Quantum Max Cut on a polyhedron of 6 triangles and 6 quadrilaterals

On 11 qubits, hᵢⱼ = (1 − SWAPᵢⱼ)/2 projects on a singlet. Bound the top eigenvalue λ of Σ hᵢⱼ over the 21 edges 1–2, 1–4, 1–10, 2–3, 2–11, 3–4, 3–8, 4–5, 4–7, 4–8, 4–10, 5–6, 5–10, 6–7, 6–9, 7–8, 8–9, 8–10, 8–11, 9–10, 10–11.

Bounds are rounded outwards (lower ones down, upper ones up). Percentages come from the printed bounds, and the share of λ that the matching achieves is rounded down.

Any state's score bounds λ from below. A maximum cut, {1,3,5,7,9,11} | {2,4,6,8,10}, misses 4–8, 4–10, 8–10, and scores 18/2 as a product state. Singlets on the matching 2–11, 3–8, 4–7, 5–10, 6–9 leave 1/4 on the other edges, and score 5 + 16/4 = 9.

From above, a star of d edges has Σh ≤ (d+1)/2, so the positive parts of 2⟨h⟩ − 1 form a fractional matching. Its dual, yᵢ + yⱼ ≥ 1 with y = 1 on {2,4,6,8,10} (0 elsewhere), gives λ ≤ (21 + 5)/2 = 13.

Squares of Hermitian operators are nonnegative, and expand by h² = h and {hᵢⱼ, hᵢₖ} = (hᵢⱼ + hᵢₖ − hⱼₖ)/2. Images are under the 12 symmetries generated by (3 11)(4 10)(7 9), (1 3)(5 7)(8 10) and (1 5)(2 6)(3 7)(9 11).
  (2 − (h₁,₂ + h₂,₃ + h₂,₁₁))² = 4 − 2(h₁,₂ + h₂,₃ + h₂,₁₁) − 0.5(h₁,₃ + h₁,₁₁ + h₃,₁₁), weight 15, 2 images
  (8 − 3(h₁,₄ + h₃,₄ + h₄,₅ + h₄,₇) − (h₄,₈ + h₄,₁₀))² ≤ 64 − 22.5(h₁,₄ + h₃,₄ + h₄,₅ + h₄,₇) − 8.5(h₄,₈ + h₄,₁₀) − 1.5(h₁,₁₀ + h₃,₈ + h₅,₁₀ + h₇,₈) − 0.5h₈,₁₀ (non-edges dropped), weight 1, 3 images
  (3 − 2(h₁,₄ + h₁,₁₀ + h₄,₁₀))² = 9 − 6(h₁,₄ + h₁,₁₀ + h₄,₁₀), weight 1, 6 images
The weighted sum is ≥ 0, with constant 2×15×4 + 3×64 + 6×9 = 366. Dropping non-edges, each coefficient of −h should reach 30:
  1–2, 2–3, 2–11, 5–6, 6–7, 6–9: 15×2 = 30
  12 edges like 1–4: 22.5 + 1.5 + 6 = 30
  4–8, 4–10, 8–10: 2×8.5 + 0.5 + 2×6 = 29.5, short by 0.5 each
Since h ≤ 1, λ ≤ (366 + 1.5)/30 = 12.25.

Diagonalization certifies 11.35000 ≤ λ ≤ 11.35001. Measured from the lower end, the stars are 15% off and these squares 7.9%. At level k of a hierarchy, a semidefinite program finds the best sum of squares of degree-k polynomials in Paulis or swaps:
  Pauli level 1 (10 moments): λ ≤ 16.5001, 45% off
  swap level 1 (116 moments): λ ≤ 11.4864, 1.2% off
  Pauli level 2 (116 moments, 0.1 s): λ ≤ 11.4298, 0.70% off
  swap level 1 plus products of two edges (537 moments, 2 s): λ ≤ 11.35001, <0.001% off

Uncertified ⟨h⟩ at swap level 1 (in brackets, the top eigenstate), for one edge of each symmetry class: 0.65 (0.64) on 1–2, 0.60 (0.60) on 1–4, 0.13 (0.09) on 4–8.

Total spin 11/2 scores 0. For each lower total spin S, the top eigenvalue, and its bound from swap level 1 with ⟨hS²⟩ = S(S+1)⟨h⟩ imposed:
  S = 9/2, irrep [10,1], dimension 11 − 1 = 10: x/2 ≈ 3.725, where x² − 10x + 19 = 0; bound 3.759
  S = 7/2, irrep [9,2], dimension 55 − 11 = 44: 6.476; bound 6.685
  S = 5/2, irrep [8,3], dimension 165 − 55 = 110: 8.715; bound 9.000
  S = 3/2, irrep [7,4], dimension 330 − 165 = 165: 10.315; bound 10.591
  S = 1/2, irrep [6,5], dimension 462 − 330 = 132: 11.350; bound 11.467
Only S = 1/2 has a bound reaching λ.

By the printed squares alone, the matching achieves 9/12.25 ≥ 73.4% of λ.